Certifying the spin gap of 2-phenylbutadiene in the Pariser–Parr–Pople model

The molecule is C₁₀H₁₀, with the SMILES C=CC(=C)c1ccccc1. Its 10 carbons, numbered in that order, have one π orbital each, and the 10 bonds are 1–2–3–4, 5–6–7–8–9–10, 3–5 and 5–10. The Hamiltonian is H = −t Σ hᵢⱼ + U Σ nᵢ↑nᵢ↓ + Σ Vᵢⱼ(nᵢ − 1)(nⱼ − 1), where hᵢⱼ = Σσ (c†ᵢσ cⱼσ + h.c.) hops along a bond. Here t = 2.4 eV and U = 8 eV. The geometry is idealized as flat, with bonds of 1.4 Å, regular rings, radial bonds from the rings and 120° angles in the chains; 1–2–3–5 and 2–3–5–6 are trans. The last sum has each pair of atoms once. At r Å apart, Vᵢⱼ is the screened form U/(2√(1 + 0.6117r²)) rounded to 0.01 eV, which at the shortest distances gives 2.70 eV at 1.40 Å, 1.87 eV at 2.42 Å and 1.66 eV at 2.80 Å.

For 10 π electrons in this finite lattice model, E(S) is the lowest energy with total spin S. Which spin lies lowest, and by how much?

Bounds are rounded outwards (lower ones down, upper ones up). Gaps and percentages come from the rounded numbers.

The Hückel levels are ±5.314, ±4.020, ±2.400 (twice) and ±1.294 eV, so 10 free electrons close a shell below a gap of 2.588 eV. Atom by atom, the frontier orbitals are (0.47, 0.26, −0.34, −0.62, 0.19, 0.22, −0.07, −0.26, −0.07, 0.22) at −1.294 eV and (0.47, −0.26, −0.34, 0.62, −0.19, 0.22, 0.07, −0.26, 0.07, 0.22) at 1.294 eV. Atoms 1, 3, 6, 8 and 10 form one sublattice, against five in the other, so Ovchinnikov's rule suggests S = 0. The table has the first four of the six possible spins.

S | multiplets | free electrons | E(S) ≤ (Lanczos vector)
0 | 19,404 | −30.86 | −19.665
1 | 29,700 | −28.27 | −17.978
2 | 12,375 | −23.47 | −15.060
3 | 1,925 | −18.67 | −11.538

The trial states suggest Δ = E(1) − E(0) ≈ 1.687 eV, but a positive lower bound on Δ needs a lower bound on E(1) above −19.665 eV. We minimize ⟨H⟩ over moments for which ⟨A†B⟩ is a positive semidefinite matrix, and verify the dual solution in interval arithmetic. The sector enters as ⟨A†Z⟩ = 0 for Z = Σnᵢ − 10 and the total Sᶻ − S and S⁺, which annihilate a multiplet's top state. Moments are averaged over particle–hole conjugation. Rung 0 draws A and B from 1, cᵢσ, nᵢ, nᵢ↑nᵢ↓, cᵢ↑cᵢ↓ and the spins Sᵢ, and each later rung adds a family, all together with adjoints, spin-rotated images and i ↔ j.

rung | added | moments | seconds | E(0) ≥ | E(1) ≥ | Δ ≥ | Δ ≤
0 | – | 215 and 380 | 0.3 | −30.858 | −28.270 | −8.605 | 12.880
1 | nᵢ↓cᵢ↑ on the 10 atoms | 280 and 515 | 0.4 | −21.701 | −20.311 | −0.646 | 3.723
2 | c†ᵢσ cⱼσ′ and cᵢσ cⱼσ′ on the 10 bonds | 594 and 1260 | 2.7 | −20.751 | −19.209 | 0.456 | 2.773
3 | Sᶻᵢcⱼ↑ + S⁻ᵢcⱼ↓ on the 10 bonds | 820 and 1712 | 4.6 | −20.168 | −18.691 | 0.974 | 2.190
4 | nᵢcⱼ↑ on the 10 bonds | 1178 and 2440 | 13 | −20.060 | −18.542 | 1.123 | 2.082
5 | c†ⱼ↓cᵢ↑cᵢ↓ on the 10 bonds | 1668 and 3432 | 29 | −19.966 | −18.448 | 1.217 | 1.988

Rung 2 is the first to prove Δ > 0, and the last bracket is 46% as wide as the expected gap. For the other spins, rung 1 without the condition on S⁺ gives E(S) ≥ −17.350 eV for all S ≥ 2. So the ground state is a singlet, as the sublattice count suggested, and these bounds put every other spin at least 1.217 eV higher. The differences of each rung's two lower bounds, 1.390, 1.542, 1.477, 1.518 and 1.518 eV from rung 1 on, are only estimates. At rung 3, a rotation-invariant mixture with only ⟨S²⟩ ≥ 2 has 820 moments and gives E(1) ≥ −20.153 eV, a loss of 1.462 eV. Keeping Sᶻ = 1 but dropping the condition on S⁺ gives −18.693 eV, a loss of 0.002 eV.

Some uncertified moments at rung 5, beside the trial states', are:

moment | S = 0, optimum | S = 0, trial | S = 1, optimum | S = 1, trial
⟨Sᶻ₁⟩ | 0.000 | 0.000 | 0.262 | 0.312
⟨Sᶻ₂⟩ | 0.000 | 0.000 | 0.044 | 0.032
⟨Sᶻ₃⟩ | 0.000 | 0.000 | 0.089 | 0.115
⟨Sᶻ₄⟩ | 0.000 | 0.000 | 0.381 | 0.425
⟨Sᶻ₅⟩ | 0.000 | 0.000 | 0.016 | −0.008
⟨Sᶻ₆⟩ | 0.000 | 0.000 | 0.066 | 0.053
⟨Sᶻ₇⟩ | 0.000 | 0.000 | 0.004 | −0.019
⟨Sᶻ₈⟩ | 0.000 | 0.000 | 0.069 | 0.056
⟨h₁₂⟩ | 1.595 | 1.618 | 1.101 | 1.042
⟨h₂₃⟩ | 0.775 | 0.744 | 1.145 | 1.218
⟨h₃₄⟩ | 1.461 | 1.512 | 0.739 | 0.617
⟨h₃₅⟩ | 0.728 | 0.666 | 0.908 | 0.848
⟨h₅₆⟩ | 1.151 | 1.171 | 1.044 | 1.081
⟨h₅,₁₀⟩ | 1.151 | 1.170 | 1.044 | 1.083
⟨h₆₇⟩ | 1.251 | 1.255 | 1.246 | 1.276
⟨h₇₈⟩ | 1.225 | 1.233 | 1.169 | 1.200
electrons per orbital at −2.400 | 1.891 | 1.904 | 1.832 | 1.868
electrons per orbital at −1.294 | 1.782 | 1.821 | 1.139 | 1.083
electrons per orbital at 1.294 | 0.218 | 0.179 | 0.861 | 0.917
electrons per orbital at 2.400 | 0.109 | 0.096 | 0.168 | 0.132

For the plain Hubbard model on the same graph, in units of t, the first rungs give these lower bounds on Δ.

model | E(0) ≤ | E(1) ≤ | difference | rung 1 | rung 2 | rung 3 | rung 4
Hubbard, U = 1t | −10.554 | −9.679 | 0.875 | 0.694 | 0.718 | 0.803 | 0.822
Hubbard, U = 2t | −8.640 | −7.923 | 0.717 | 0.248 | 0.320 | 0.533 | 0.565
Hubbard, U = 4t | −5.902 | −5.412 | 0.490 | −0.367 | −0.261 | 0.140 | 0.168